Seven strictly correlated electrons in a Gaussian dot with a Gaussian core

In the continuous plane, seven electrons have a density ρ that is the sum of a part ∝ exp(−r²), holding 2, and a part ∝ exp(−r²/9), holding 5. Pairs at distance d repel with w = 1/d. V is the least mean repulsion of any plan, a joint distribution of the 7 positions with density ρ.

Bounds on V and on integrals are rounded outwards (lower ones down, upper ones up), and percentages come from the printed numbers unless stated otherwise. The tangent's constant term is rounded down.

For a closed-form bound, project each position stereographically to a unit vector X in three dimensions, with r = 1.5 on the equator. Then 1/d = cc′/|X − X′| for c² = 3/(2.25 + r²). By its tangent in |X − X′|² near 1.55², 1/|X − X′| is at least 0.6991 + 0.2685 X·X′. The pair sums are squares of Σc and ΣcX less self-terms, and a mean square is at least the squared mean. With ∫ρc ≥ 5.124, ∫ρc² ≤ 4.214 and |∫ρcX| ≥ 0.51, this gives V ≥ ½[0.6991(5.124² − 4.214) + 0.2685(0.51² − 4.214)] ≥ 7.17.

Upper bounds. The mean number N(r) within r is 1, 2, … at r = 0.684, 1.09, 1.56, 2.16, 2.87, 3.81. Cut ρ into 1400 thin annuli of equal weight, deal them into 200 equally likely configurations, optimize each one's angles and rotate it at random. Placing electrons at N(r) = t, 1 + t, 2 + t, … for 0 < t < 1 gives V ≤ 7.5859, the zigzag t, 2 − t, 2 + t, 4 − t, 4 + t, … gives 7.5109, and annealing the deal gives 7.4997 (3 s).

Lower bounds. Suppose w ≥ g = u(r) + u(r′) + Σ_{l≤L} K_l(r, r′) cos lθ at all radii and mutual angles θ, where each kernel K_l is positive semidefinite. Summed over all pairs and self-pairs, its term is a sum of squared multipole moments, which average at least those of ρ (zero for l > 0). So V ≥ 6∫ρu + ½∬ρρK₀ − ½Σ∫ρK_l(r, r). A semidefinite program finds g in 18 radial splines, and interval arithmetic checks it everywhere, lowering it slightly where needed. Gaps to the best plan are relative to its repulsion:
L | unknowns | V ≥ | gap | time | g at r = r′ = 1.8
0 | 171 | 6.0950 | 19% | 5 s | 0.278
1 | 342 | 7.2553 | 3.3% | 7 s | 0.385 + 0.135 cos θ
2 | 513 | 7.4610 | 0.52% | 8 s | 0.439 + 0.209 cos θ + 0.047 cos 2θ
3 | 684 | 7.4850 | 0.20% | 10 s | 0.460 + 0.238 cos θ + 0.067 cos 2θ + 0.013 cos 3θ
4 | 855 | 7.4852 | 0.19% | 9 s | 0.460 + 0.237 cos θ + 0.067 cos 2θ + 0.012 cos 3θ
Terms of g under 0.0005 in size are left out.

So 7.4852 ≤ V ≤ 7.4997. What follows is uncertified. In the best plan, multipole fluctuations account for 4% of the unrounded gap (l = 0), 20% (l = 1), 13% (l = 2) and 6% (l = 3). The rest is any other l, w − g on the plan's pairs, and discretization.

The bound's derivative approximates the Kantorovich potential v = δV/δρ; a trap −v would balance the repulsion. The last three columns are averages over the best plan, for an electron at r and for the count within r:
r | N(r) | ρ | v − v(5.4) | r² × outward force | distance to nearest neighbour | count's variance
0.28 | 0.19 | 0.76 | 2.67 | 0.03 | 1.3 | 0.16
0.51 | 0.60 | 0.66 | 2.54 | 0.18 | 1.3 | 0.24
0.78 | 1.24 | 0.51 | 2.32 | 0.51 | 1.3 | 0.19
1 | 1.79 | 0.39 | 2.12 | 0.89 | 1.3 | 0.36
1.3 | 2.49 | 0.26 | 1.85 | 1.48 | 1.5 | 0.33
1.7 | 3.26 | 0.16 | 1.51 | 2.28 | 1.6 | 0.22
2 | 3.76 | 0.13 | 1.29 | 2.86 | 1.9 | 0.36
2.5 | 4.50 | 0.090 | 0.972 | 3.60 | 2.0 | 0.35
3 | 5.16 | 0.065 | 0.716 | 4.19 | 2.3 | 0.13
3.5 | 5.72 | 0.045 | 0.508 | 4.68 | 2.7 | 0.31
4.4 | 6.42 | 0.021 | 0.224 | 5.19 | 3.4 | 0.27
5.4 | 6.80 | 0.0069 | 0 | 5.51 | 4.2 | 0.16

How closely the rounded series for g follow w at r = r′ = 1.8:
θ | w | L = 1 | L = 2 | L = 4
15° | 2.128 | 0.515 | 0.682 | 0.755
30° | 1.073 | 0.502 | 0.643 | 0.699
45° | 0.726 | 0.480 | 0.587 | 0.619
60° | 0.556 | 0.453 | 0.520 | 0.533
75° | 0.456 | 0.420 | 0.452 | 0.455
90° | 0.393 | 0.385 | 0.392 | 0.393
105° | 0.350 | 0.350 | 0.344 | 0.349
120° | 0.321 | 0.318 | 0.311 | 0.320
150° | 0.288 | 0.268 | 0.282 | 0.288
180° | 0.278 | 0.250 | 0.277 | 0.278

Each program's dual is a relaxed pair distribution. In any plan 7 + 2⟨Σ_{i<j} cos lθ⟩ is a mean square, but these distributions need to keep it nonnegative only for l ≤ L:
l | L = 1 | L = 2 | L = 4 | plan
1 | 0.4 | 0.1 | 0.1 | 0.2
2 | −29 | 2.0 | 1.3 | 0.8
3 | 21 | −14 | 3 | 4
4 | 32 | 25 | 10 | 20
5 | −11 | −3 | 15 | 3
6 | −4 | 16 | 4 | 3

Some of the plan's configurations, as radii and angles from the outermost, with their repulsion before rounding:
5.1 at 0°, 3.7 at 104°, 2.1 at 245°, 1.6 at 163°, 1.5 at 326°, 1.1 at 59°, 0.20 at 234°: repulsion 7.45
4.1 at 0°, 3.5 at 92°, 2.5 at 239°, 1.7 at 157°, 1.4 at 317°, 0.96 at 55°, 0.35 at 219°: repulsion 7.60
4.4 at 0°, 3.4 at 97°, 2.2 at 284°, 2.2 at 196°, 1.1 at 17°, 0.94 at 119°, 0.46 at 255°: repulsion 7.56
4.0 at 0°, 3.2 at 91°, 2.4 at 281°, 2.3 at 191°, 1.0 at 12°, 0.89 at 119°, 0.56 at 249°: repulsion 7.61
4.8 at 0°, 2.9 at 92°, 2.8 at 270°, 2.0 at 181°, 1.2 at 1°, 0.69 at 105°, 0.64 at 256°: repulsion 7.48